The magnetization curve of the spin-(½, 1) XXZ chain

Each cell n ∈ ℤ has spins aₙ and bₙ of lengths ½ and 1 (ħ = 1), and

H = H₀ − h Sᶻ_total, with H₀ = Σₙ [aˣₙbˣₙ + aʸₙbʸₙ + bˣₙaˣₙ₊₁ + bʸₙaʸₙ₊₁ − 0.5 (aᶻₙbᶻₙ + bᶻₙaᶻₙ₊₁)].

Bound M, the ground state's Sᶻ per cell, for h ≥ 0.

Bounds on energies, M and h are rounded outwards (lower ones down, upper ones up). Widths come from the printed bounds.

Let e(h) be the ground-state energy per cell. At h = 0.4, the translates of

K = 0.4 (aˣ₁bˣ₁ + aʸ₁bʸ₁) + 0.6 (aˣ₂bˣ₂ + aʸ₂bʸ₂) + bˣ₁aˣ₂ + bʸ₁aʸ₂ − 0.2 aᶻ₁bᶻ₁ − 0.3 aᶻ₂bᶻ₂ − 0.5 bᶻ₁aᶻ₂ − 0.05 aᶻ₁ − 0.35 aᶻ₂ − 0.3 bᶻ₁ − 0.1 bᶻ₂

add up to H. The lowest sectors of K begin at −1.144 for total Sᶻ = 0 (10 states), −1.2485 for 1 (8), −1.246 for 2 (4) and −1.1 for 3 (1). So e(0.4) ≥ −1.249.

Below, L ≤ e comes in the same way from clusters of up to nine spins, with optimized weights. These are separate certificates, which are not printed, and L(0.4) = −1.2254 improves on the bound from K. A matrix-product state with ⟨H₀⟩ ≤ ε and magnetization m (both rounded safely) gives e ≤ U = ε − hm, rounded up. Reversing all spins shows that M ≥ 0 for h > 0. A ground state at h is a trial state at h′, so (h′ − h)M ≤ U(h) − L(h′), and the best h′ on each side gives the last column. A cluster certificate proves M = 1.5 for h > 0.687.

h | ε | m | U | L | proved M
0 | −1.0577 | 0 | −1.0577 | −1.0671 | within ±0.20
0.1 | −1.0476 | 0.2035 | −1.0679 | −1.0773 | 0.008 to 0.40
0.2 | −1.0176 | 0.4036 | −1.0983 | −1.1075 | 0.21 to 0.59
0.3 | −0.9689 | 0.5984 | −1.1484 | −1.157 | 0.40 to 0.77
0.4 | −0.9013 | 0.7917 | −1.2179 | −1.2254 | 0.60 to 0.95
0.5 | −0.8131 | 0.9877 | −1.3069 | −1.3127 | 0.81 to 1.13
0.6 | −0.6968 | 1.1987 | −1.416 | −1.4197 | 1.03 to 1.34
0.7 | −0.5 | 1.5 | −1.55 | −1.55 | 1.5

The trial magnetization rises at every step of this grid until it saturates.

At h = 0.3, the rows 0.2 and 0.4 give (−1.1075 + 1.1484)/0.1 ≤ M ≤ (−1.1484 + 1.2254)/0.1. That interval depends on the cluster (a run of sites in the order a₁, b₁, a₂, …) as follows. The row a₁…b₂ beats the −1.249 of K on the same cluster, because K has simple weights in place of the optimal ones.

best of up to three clusters of each length, by the sum of both L | L(0.2) | L(0.4) | M(0.3) | width, as a part of saturation | time
b₁a₂b₂ | −1.163 | −1.283 | 0 to 1.35 | 90% | 0.05 s
a₁…b₂ | −1.144 | −1.248 | 0.04 to 1.00 | 64% | 0.07 s
b₁…b₃ | −1.126 | −1.244 | 0.22 to 0.96 | 49% | 0.2 s
a₁…b₃ | −1.118 | −1.237 | 0.30 to 0.89 | 39% | 0.3 s
b₁…b₄ | −1.114 | −1.229 | 0.34 to 0.81 | 31% | 0.9 s
a₁…b₄ | −1.109 | −1.229 | 0.39 to 0.81 | 28% | 3 s
first table (up to 9 spins) | −1.1075 | −1.2254 | 0.40 to 0.77 | 25% | 8 s

The rounded table can't prove an exactly flat plateau, but it limits how wide one can be. A state of magnetization M has ⟨H₀⟩ ≥ L + hM for every row of the first table. To be a ground state it must lie at or below every trial energy, which is possible only between the fields listed here for chosen values of M.

M | ⟨H₀⟩ ≥ | lowest h | highest h
0 | −1.0671 | 0 | (−1.0476 + 1.0671)/0.2035 ≤ 0.10
1/2 | −1.007 | (−1.007 + 1.0476)/(0.5 − 0.2035) ≥ 0.13 | (−0.9013 + 1.007)/(0.7917 − 0.5) ≤ 0.37
1 | −0.8127 | (−0.8127 + 0.9013)/(1 − 0.7917) ≥ 0.42 | (−0.6968 + 0.8127)/(1.1987 − 1) ≤ 0.59